Moment hierarchy for the spin-1/2 XYZ model on a modulated ruby lattice, J = (1, 0.3, −0.3, −0.4), η = 0.8, Δ = −0.3

Spins 1/2 with Pauli matrices X, Y, Z sit on an infinite ruby lattice with a periodic pattern of couplings. Its 2D cell has six sites (A1 to A4, B1, B2), and B2(1,0) is B2 shifted by (1,0) cells. Each cell's twelve bonds form four symmetry classes:
class 1, J₁ = 1: A1–B1, A2–B2(1,0), A3–B1(−1,0), A4–B2 (making three-site paths)
class 2, J₂ = 0.3: A1–A3, A2–A4 (making dimers)
class 3, J₃ = −0.3: A1–A2(0,−1), A3–A4(0,−1) (making dimers)
class 4, J₄ = −0.4: A1–B2, A2–B1, A3–B2, A4–B1 (making three-site paths)
H = Σ J (XᵢXⱼ + η YᵢYⱼ + Δ ZᵢZⱼ) counts each bond once, with η = 0.8 and Δ = −0.3. Bound the ground-state energy per site, e.

Bounds and proved ranges are rounded outwards (lower ends down, upper ends up). Gaps and percentages come from the printed numbers.

Let x₁, x₂, x₃, x₄ be the means of ⟨XX⟩ over each class, y₁, y₂, y₃, y₄ those of ⟨YY⟩ over each class and z₁, z₂, z₃, z₄ those of ⟨ZZ⟩ over each class. Then e = (2/3)x₁ + 0.1 x₂ − 0.1 x₃ − (4/15)x₄ + (8/15)y₁ + 0.08 y₂ − 0.08 y₃ − (16/75)y₄ − 0.2 z₁ − 0.03 z₂ + 0.03 z₃ + 0.08 z₄. One bond splits into blocks with ZZ = −1 and 1, with levels −1.5, 2.1, −0.5, −0.1 in class 1; −0.45, 0.63, −0.15, −0.03 in class 2; −0.63, 0.45, 0.03, 0.15 in class 3; −0.84, 0.6, 0.04, 0.2 in class 4. Term by term, e ≥ −(2/3) × 1.5 − (1/3) × 0.45 − (1/3) × 0.63 − (2/3) × 0.84 = −1.9200.

Any state bounds e from above. These repeat a unit along the given cell vectors, perhaps with commuting or disjoint gates on top, so that interval arithmetic can evaluate them on the infinite lattice.
optimized unit | repeated by | e ≤
twelve unentangled spins | (1,0) (1,−2) | −0.9333
twelve spins with 24 commuting gates exp(−iθSᶻSᶻ), one a bond, in local axes | (1,0) (1,−2) | −0.9991
two 12-site clusters | (2,0) (1,−2) | −0.9947
two 12-site clusters joined by one 4-site, six 3-site and one 2-site gate | (2,0) (0,2) | −1.0071

The matrix ⟨P†Q⟩ over any list of operators is positive semidefinite in every state. A ground state averaged over symmetries keeps its energy, so entries can be equated under translations and 4 point operations, and many vanish or coincide by spin symmetries and time reversal. Optimizing over the remaining entries, or moments, is a semidefinite program, whose dual certificate is verified in interval arithmetic. Lists are centred on A1 and B1, with 1 included, and reach is the sum of an operator's sites' distances from the centre, in bonds. For example, with A1, B1, A3, A2(0,−1) as sites 0 to 3, the matrix's real part includes
P \ Q | X₀ | X₁ | X₂ | iZ₀Y₂ | iZ₀Y₃
X₀ | 1 | x₁ | x₂ | y₂ | y₃
X₁ | x₁ | 1 | ⟨X₁X₂⟩ | 0 | 0
X₂ | x₂ | ⟨X₁X₂⟩ | 1 | −z₂ | 0
iZ₀Y₂ | y₂ | 0 | −z₂ | 1 | ⟨Y₂Y₃⟩
iZ₀Y₃ | y₃ | 0 | 0 | ⟨Y₂Y₃⟩ | 1

rung | operators added (how many at each centre) | moments | e ≥ | relative gap to −1.0071 | seconds
1 | X, Y, Z to reach 1 (15+15); H's own bond strings to reach 1 (12+12) | 36 | −1.1354 | 13% | <0.1
2 | X, Y, Z to reach 2 (39+39); H's own bond strings to reach 2 (15+15) | 141 | −1.1110 | 10% | <0.1
3 | other Pauli strings on bonds to reach 2 (30+30) | 177 | −1.0673 | 6.0% | <0.1
4 | products of spins two steps apart to reach 2 (117+117) | 1266 | −1.0483 | 4.1% | 1
5 | three-spin products to reach 2 (162+162) | 1266 | −1.0392 | 3.2% | 1
6 | other Pauli strings on bonds to reach 4 (108+108); products of spins two steps apart to reach 3 (171+171) | 3912 | −1.0311 | 2.4% | 15
Three-spin products live on connected triples.

Starting from rung 5's −1.0392, each group of operators is either dropped or extended by one shell, and the extensions' gains were used to choose rung 6:
operators | e ≥ if dropped | next reach (how many) | moments | e ≥ if extended
X, Y, Z | −1.0392 | not run | – | –
H's own bond strings | −1.0392 | 3 (45+45) | 2304 | −1.0374
other Pauli strings on bonds | −1.0392 | 3 (90+90) | 2649 | −1.0321
products of spins two steps apart | −1.0532 | 3 (171+171) | 1977 | −1.0367
three-spin products | −1.0483 | not run | – | –
Dropping products of spins two steps apart costs most, 0.014 or 44% of that rung's gap. Of the extensions that were run, that of other Pauli strings on bonds gains most, 0.0071 or 22% of that rung's gap. Adding other Pauli strings on bonds gained 0.0437 at first, but none of that is lost by dropping them now.

Rung 6 raises the −1.9200 found by hand to −1.0311, with a separate certificate that isn't printed. So −1.0311 ≤ e ≤ −1.0071, which is 0.0738 to 0.0978 below the unentangled state's −0.9333. Diagonalizing 12 sites with periods (1,0) (1,−2) gives an uncertified −1.0080. Minimizing and maximizing a mean under rung 5 and e ≤ −1.0071 bounds it too.
symmetry-averaged mean | rung 6, uncertified | best trial state | proved range
x₁ | −0.821 | −0.915 | −0.966 to −0.563
x₂ | 0.329 | 0.875 | −0.707 to 0.953
x₃ | 0.789 | 0.894 | not run
x₄ | 0.590 | 0.874 | not run
y₁ | −0.440 | −0.271 | not run
y₂ | −0.130 | −0.033 | not run
y₃ | 0.372 | 0.147 | not run
y₄ | 0.216 | 0.152 | not run
z₁ | −0.300 | −0.225 | not run
z₂ | 0.067 | 0.052 | not run
z₃ | −0.244 | −0.144 | not run
z₄ | −0.135 | −0.129 | −0.329 to 0.064
XX on A1–A4 (2 steps) | −0.585 | not run | −0.950 to −0.020
XX on A1–A4(0,−1) (2 steps) | 0.333 | not run | −0.745 to 0.951
XX on A1–A4(−1,0) (3 steps) | −0.085 | not run | −0.998 to 0.997
XX on A1–A4(1,−1) (3 steps) | 0.734 | not run | not run
XX on A1–A2(1,−1) (4 steps) | 0.363 | not run | not run

At other values of Δ, rung 5 and a state with commuting gates, its repeating unit and angles chosen afresh for each row, give these bounds, beside some of the rung's uncertified means:
Δ | e ≥ | e ≤ | relative gap | z₁ | z₂ | z₃ | z₄ | XX on A1–A4
−0.9 | −1.1335 | −1.0842 | 4.5% | 0.71 | 0.72 | −0.81 | −0.79 | −0.26
−0.7 | −1.0338 | −0.9931 | 4.1% | 0.05 | 0.25 | −0.37 | −0.35 | −0.72
−0.5 | −1.0211 | −0.9892 | 3.2% | −0.19 | 0.13 | −0.28 | −0.21 | −0.71
−0.1 | −1.0763 | −1.0226 | 5.3% | −0.41 | −0.06 | −0.30 | −0.07 | −0.36
0.1 | −1.1275 | −1.0602 | 6.3% | −0.46 | −0.15 | −0.30 | −0.03 | −0.28
0.5 | −1.2617 | −1.1629 | 8.5% | −0.55 | −0.31 | −0.16 | 0.04 | −0.22